Local energies for the quantum dimer model on a graph of twelve sites and 21 bonds

The bonds ⟨ij⟩ are 1–2, 1–3, 2–3, 2–4, 3–4, 3–5, 4–5, 4–6, 4–7, 5–7, 5–8, 5–9, 6–7, 6–10, 7–9, 7–10, 7–11, 8–9, 9–11, 10–11, 11–12. The states are the coverings of all sites by disjoint bonds. Each way of re-pairing two dimers has amplitude −t, and adds v to the energy of the covering that allows it. Enclose the lowest eigenvalue E₀ for
  (a) t = 1; v = 5
  (b) t = 3; v = 2
  (c) t = 3; v = −2

Bounds are rounded outwards (lower ones down, upper ones up). Percentages come from the rounded numbers as printed.

(a) No off-diagonal element is positive, so by Perron–Frobenius some ground state is nonnegative and has every symmetry. The amplitudes are ψ₁ on [1–2 3–4 5–7 6–10 8–9 11–12], ψ₂ on [1–2 3–4 5–8 6–10 7–9 11–12], ψ₃ on [1–2 3–5 4–6 7–10 8–9 11–12], ψ₄ on [1–2 3–5 4–7 6–10 8–9 11–12], ψ₅ on [1–3 2–4 5–7 6–10 8–9 11–12], ψ₆ on [1–3 2–4 5–8 6–10 7–9 11–12]. On the amplitudes, H acts as
  (Hψ)₁ = 15ψ₁ − ψ₂ − ψ₄ − ψ₅
  (Hψ)₂ = −ψ₁ + 10ψ₂ − ψ₆
  (Hψ)₃ = 5ψ₃ − ψ₄
  (Hψ)₄ = −ψ₁ − ψ₃ + 10ψ₄
  (Hψ)₅ = −ψ₁ + 10ψ₅ − ψ₆
  (Hψ)₆ = −ψ₂ − ψ₅ + 10ψ₆
The row sums are 12, 8, 4, 8, 8, 8, so E₀ ≥ 4 (Gershgorin).

For any positive ψ, the lowest level is a weighted average of the entry-by-entry ratios Hψ/ψ, as the overlap of ψ with that nonnegative ground state shows. So the least ratio is a lower bound (Barta), while ⟨H⟩ is an upper bound. ψ = (1, 1, 4, 1, 1, 1) gives Hψ = (12, 8, 19, 5, 8, 8), with ratios 12, 8, 4.75, 5, 8, 8. The least gives E₀ ≥ 19/4 = 4.75, and ⟨H⟩ = (12 + 8 + 76 + 5 + 8 + 8)/(1 + 1 + 16 + 1 + 1 + 1) = 39/7 ≤ 5.5715.

ψ = (1, 1, 19, 4, 1, 1) gives Hψ = (9, 8, 91, 20, 8, 8), with ratios of about 9, 8, 4.79, 5, 8, 8. The least gives E₀ ≥ 91/19 ≥ 4.7894, and ⟨H⟩ = (9 + 8 + 1729 + 80 + 8 + 8)/(1 + 1 + 361 + 16 + 1 + 1) = 614/127 ≤ 4.8347.

ψ = (2, 1, 81, 16, 1, 1) gives Hψ = (12, 7, 389, 77, 7, 8), with ratios of about 6, 7, 4.80, 4.81, 7, 8. The least gives E₀ ≥ 389/81 ≥ 4.8024, and ⟨H⟩ = (24 + 7 + 31509 + 1232 + 7 + 8)/(4 + 1 + 6561 + 256 + 1 + 1) ≤ 4.8047.

Hence 4.8024 ≤ E₀ ≤ 4.8047, a gap of 1.2% of the trial energy's depth below the best unsymmetrized configuration (at 5). Numerically (uncertified) E₀ ≈ 4.80369, so the lower bound has 56% of the slack.

(b) Now
  (Hψ)₁ = 6ψ₁ − 3ψ₂ − 3ψ₄ − 3ψ₅
  (Hψ)₂ = −3ψ₁ + 4ψ₂ − 3ψ₆
  (Hψ)₃ = 2ψ₃ − 3ψ₄
  (Hψ)₄ = −3ψ₁ − 3ψ₃ + 4ψ₄
  (Hψ)₅ = −3ψ₁ + 4ψ₅ − 3ψ₆
  (Hψ)₆ = −3ψ₂ − 3ψ₅ + 4ψ₆
The row sums are −3, −2, −1, −2, −2, −2, so E₀ ≥ −3.

ψ = (5, 5, 3, 4, 5, 5) gives Hψ = (−12, −10, −6, −8, −10, −10), with ratios −2.4, −2, −2, −2, −2, −2. The least gives E₀ ≥ −12/5 = −2.4, and ⟨H⟩ = (−60 − 50 − 18 − 32 − 50 − 50)/(25 + 25 + 9 + 16 + 25 + 25) = −2.08.

ψ = (20, 19, 12, 16, 19, 19) gives Hψ = (−42, −41, −24, −32, −41, −38), with ratios of about −2.1, −2.16, −2, −2, −2.16, −2. The least gives E₀ ≥ −41/19 ≥ −2.1579, and ⟨H⟩ = (−840 − 779 − 288 − 512 − 779 − 722)/(400 + 361 + 144 + 256 + 361 + 361) = −560/269 ≤ −2.0817.

ψ = (69, 66, 40, 54, 66, 65) gives Hψ = (−144, −138, −82, −111, −138, −136), with ratios of about −2.09, −2.09, −2.05, −2.06, −2.09, −2.09. The least gives E₀ ≥ −136/65 ≥ −2.0924, and ⟨H⟩ = (−9936 − 9108 − 3280 − 5994 − 9108 − 8840)/(4761 + 4356 + 1600 + 2916 + 4356 + 4225) ≤ −2.0827.

Hence −2.0924 ≤ E₀ ≤ −2.0827, a gap of 0.24% of the trial energy's depth below the best unsymmetrized configuration (at 2). Numerically E₀ ≈ −2.08285, so the lower bound has 98% of the slack.

(c) Now
  (Hψ)₁ = −6ψ₁ − 3ψ₂ − 3ψ₄ − 3ψ₅
  (Hψ)₂ = −3ψ₁ − 4ψ₂ − 3ψ₆
  (Hψ)₃ = −2ψ₃ − 3ψ₄
  (Hψ)₄ = −3ψ₁ − 3ψ₃ − 4ψ₄
  (Hψ)₅ = −3ψ₁ − 4ψ₅ − 3ψ₆
  (Hψ)₆ = −3ψ₂ − 3ψ₅ − 4ψ₆
The row sums are −15, −10, −5, −10, −10, −10, so E₀ ≥ −15.

ψ = (6, 4, 1, 3, 4, 4) gives Hψ = (−69, −46, −11, −33, −46, −40), with ratios −11.5, −11.5, −11, −11, −11.5, −10. The least gives E₀ ≥ −23/2 = −11.5, and ⟨H⟩ = (−414 − 184 − 11 − 99 − 184 − 160)/(36 + 16 + 1 + 9 + 16 + 16) = −526/47 ≤ −11.1914.

ψ = (19, 12, 3, 9, 12, 10) gives Hψ = (−213, −135, −33, −102, −135, −112), with ratios of about −11.21, −11.25, −11, −11.33, −11.25, −11.2. The least gives E₀ ≥ −34/3 ≥ −11.3334, and ⟨H⟩ = (−4047 − 1620 − 99 − 918 − 1620 − 1120)/(361 + 144 + 9 + 81 + 144 + 100) = −9424/839 ≤ −11.2324.

ψ = (76, 48, 12, 37, 48, 40) gives Hψ = (−855, −540, −135, −412, −540, −448), with ratios of about −11.25, −11.25, −11.25, −11.14, −11.25, −11.2. The least gives E₀ ≥ −45/4 = −11.25, and ⟨H⟩ = (−64980 − 25920 − 1620 − 15244 − 25920 − 17920)/(5776 + 2304 + 144 + 1369 + 2304 + 1600) ≤ −11.2324.

Hence −11.25 ≤ E₀ ≤ −11.2324, a gap of 0.34% of the trial energy's depth below the best unsymmetrized configuration (at −6). Numerically E₀ ≈ −11.2326, so the lower bound has 99% of the slack.